Ground-state bootstrap of a Hénon–Heiles potential with quartic confinement

On the whole of ℝ², with ħ = 1, H = ½(p_x² + p_y²) + V and
  V = 0.5(x² + y²) + 0.25(x²y − y³/3) + 0.05(x² + y²)².
Bound the ground energy E₀ on both sides.

Bounds, including derived ones, are rounded outwards (lower ones down, upper ones up). Widths and growth factors come from the printed numbers, and keep two significant digits.

Expanded, V = 0.05x⁴ + 0.1x²y² + 0.05y⁴ + 0.25x²y − (1/12)y³ + 0.5x² + 0.5y². The ground state is invariant under x → −x. The partial derivatives of V are
  V_x = 0.2x³ + 0.2xy² + 0.5xy + x
  V_y = 0.2x²y + 0.2y³ + 0.25x² − 0.25y² + y
Stationarity, ⟨[H, O]⟩ = 0, gives
  O = xp_x: ⟨p_x²⟩ = 0.2⟨x⁴⟩ + 0.2⟨x²y²⟩ + 0.5⟨x²y⟩ + ⟨x²⟩
  O = yp_y: ⟨p_y²⟩ = 0.2⟨x²y²⟩ + 0.2⟨y⁴⟩ + 0.25⟨x²y⟩ − 0.25⟨y³⟩ + ⟨y²⟩
  O = p_y: 0.2⟨x²y⟩ + 0.2⟨y³⟩ + 0.25⟨x²⟩ − 0.25⟨y²⟩ + ⟨y⟩ = 0
So E₀ = ⟨ε⟩, with ε = 0.15x⁴ + 0.3x²y² + 0.15y⁴ + 0.625x²y − (5/24)y³ + x² + y².

Every state has ⟨O†O⟩ ≥ 0, and the ground state also has ⟨O†[H, O]⟩ ≥ 0, as O cannot lower its energy. For O = ∂_x + W, with a polynomial W, these are ⟨P⟩ ≥ 0 and ⟨N⟩ ≥ 0, where
  P = xV_x + W² − W_x, N = ½V_xx − 2WV_x + 0.5|∇W|², and likewise in the other variables.

From below:
  O = ∂_x + 1.1x + 0.15xy: P₁ = 0.2x⁴ + 0.2225x²y² + 0.83x²y + 2.21x² − 0.15y − 1.1
  O = ∂_y + 1.1y + 0.08x² − 0.08y²: P₂ = 0.0064x⁴ + 0.1872x²y² + 0.2064y⁴ + 0.426x²y − 0.426y³ + 2.21y² + 0.16y − 1.1
  ε − 0.5P₁ − 0.5P₂ = 0.0468x⁴ + 0.09515x²y² + 0.0468y⁴ − 0.003x²y + (7/1500)y³ − 0.105x² − 0.105y² − 0.005y + 1.1
This equals 1.037 + Σ vᵀGv, where the positive pivots of G's Gaussian elimination show that it is a sum of squares:
  v = (y², x², y, 1), G = [0.0468, 0.044975, 7/3000, −0.053; 0.044975, 0.0468, 0.0013, −0.05335; 7/3000, 0.0013, 0.001, −0.0025; −0.053, −0.05335, −0.0025, 0.063], pivots ≈ 0.047, 0.0036, 6.4×10⁻⁴, 9.6×10⁻⁴
  v = (xy, x), G = [0.0052, −0.0028; −0.0028, 0.0017], pivots ≈ 0.0052, 1.9×10⁻⁴
Hence E₀ ≥ 1.037.

From above:
  O = ∂_x + 1.2x: N₃ = −0.48x⁴ − 0.48x²y² − 1.2x²y − 2.1x² + 0.1y² + 0.25y + 1.22
  O = ∂_y + 1.2y: N₄ = −0.48x²y² − 0.48y⁴ − 0.6x²y + 0.6y³ + 0.1x² − 2.1y² − 0.25y + 1.22
  −ε − 0.47N₃ − 0.47N₄ = 0.0756x⁴ + 0.1512x²y² + 0.0756y⁴ + 0.221x²y − (221/3000)y³ − 0.06x² − 0.06y² − 1.1468
This equals −1.21 + Σ vᵀGv:
  v = (y², x², y, 1), G = [0.0756, 0.0081, −221/6000, −0.0505; 0.0081, 0.0756, 0.0368, −0.05045; −221/6000, 0.0368, 0.041, 0; −0.0505, −0.05045, 0, 0.0632], pivots ≈ 0.076, 0.075, 8.4×10⁻⁴, 0.0023
  v = (xy, x), G = [0.135, 0.0737; 0.0737, 0.0409], pivots ≈ 0.14, 6.7×10⁻⁴
Hence E₀ ≤ 1.21.

Give weight 1 to x and y and weight 2 to each momentum. Both conditions, for all O up to a total weight, and stationarity, for products of two such O, form a semidefinite program in the moments. Its least and greatest ⟨H⟩ bound E₀, and its duals are checked exactly. The width between the bounds is relative to the zero-point energy, E₀ − min V ≈ 1.08.

constraints | free moments | lower | upper | width | seconds
⟨V⟩ with position moments only | 8 | −0.0001 | none | — | 0.01
weight 2, without ⟨O†[H, O]⟩ ≥ 0 | 7 | 1.043 | none | — | 0.01
weight 2 (8 operators) | 9 | 1.043 | 1.164 | 0.11 | 0.02
weight 3 (16 operators) | 19 | 1.08052 | 1.0825 | 0.0018 | 0.04
weight 4 (30 operators) | 29 | 1.08081464 | 1.0808215 | 6.4×10⁻⁶ | 0.1
weight 5 (50 operators) | 47 | 1.08081506 | 1.08081507 | 9.3×10⁻⁹ | 0.4

Trial states give E₀ ≤ 1.0838 (Hartree product) and E₀ ≤ 1.08081507 (44 oscillator states a variable). The bootstrap's upper bound passes the first at weight 3.

With constraints left out at weight 3, each bound's distance from the opposite end of the best interval, [1.08081506, 1.08081507], grows by the factor in brackets:

restriction | lower | upper
momenta appear in no product | 1.0791 (×5.8) | 1.149 (×40)
⟨O†O⟩ only without momenta | 0.586 (×1700) | 1.125 (×26)
⟨O†[H, O]⟩ ≥ 0 only to weight 2, stationarity kept | 1.043 (×130) | 1.164 (×49)
no O of weight 3 acts on x | 1.061 (×67) | 1.125 (×26)
no O of weight 3 acts on y | 1.061 (×67) | 1.124 (×26)

The same constraints bound other means. The further columns are uncertified.

mean of | certified at weight 3 | a loose optimum at weight 2, without ⟨O†[H, O]⟩ ≥ 0 | Hartree product state
y | [−0.0008, 0.0008] | 0 within 10⁻⁴ | −0.0026
x² | [0.4356, 0.4381] | 0.4635 | 0.43
y² | [0.4356, 0.4381] | 0.46 | 0.43
x²y² | [0.1854, 0.1925] | 0.11 | 0.19
x⁴ | [0.558, 0.574] | 0.3223 | 0.55
p_x² | [0.5755, 0.5774] | 0.54 | 0.58

The loose optimum has ⟨x⁴⟩/⟨x²⟩² = 1.50, while the true ratio is in [2.90, 3.03]. O = x − 0.11xy − 0.02x³ − 0.02xy² has zero mean, ⟨O[H, O]⟩ ≤ 0.4718 and ⟨O²⟩ ≥ 0.4124, so E₁ − E₀ ≤ 1.145 (diagonalization gives 1.137). The harmonic approximation min V + ½Σω, with min V ≈ 0 and ω ≈ 1, 1, gives 1, which is provably too low.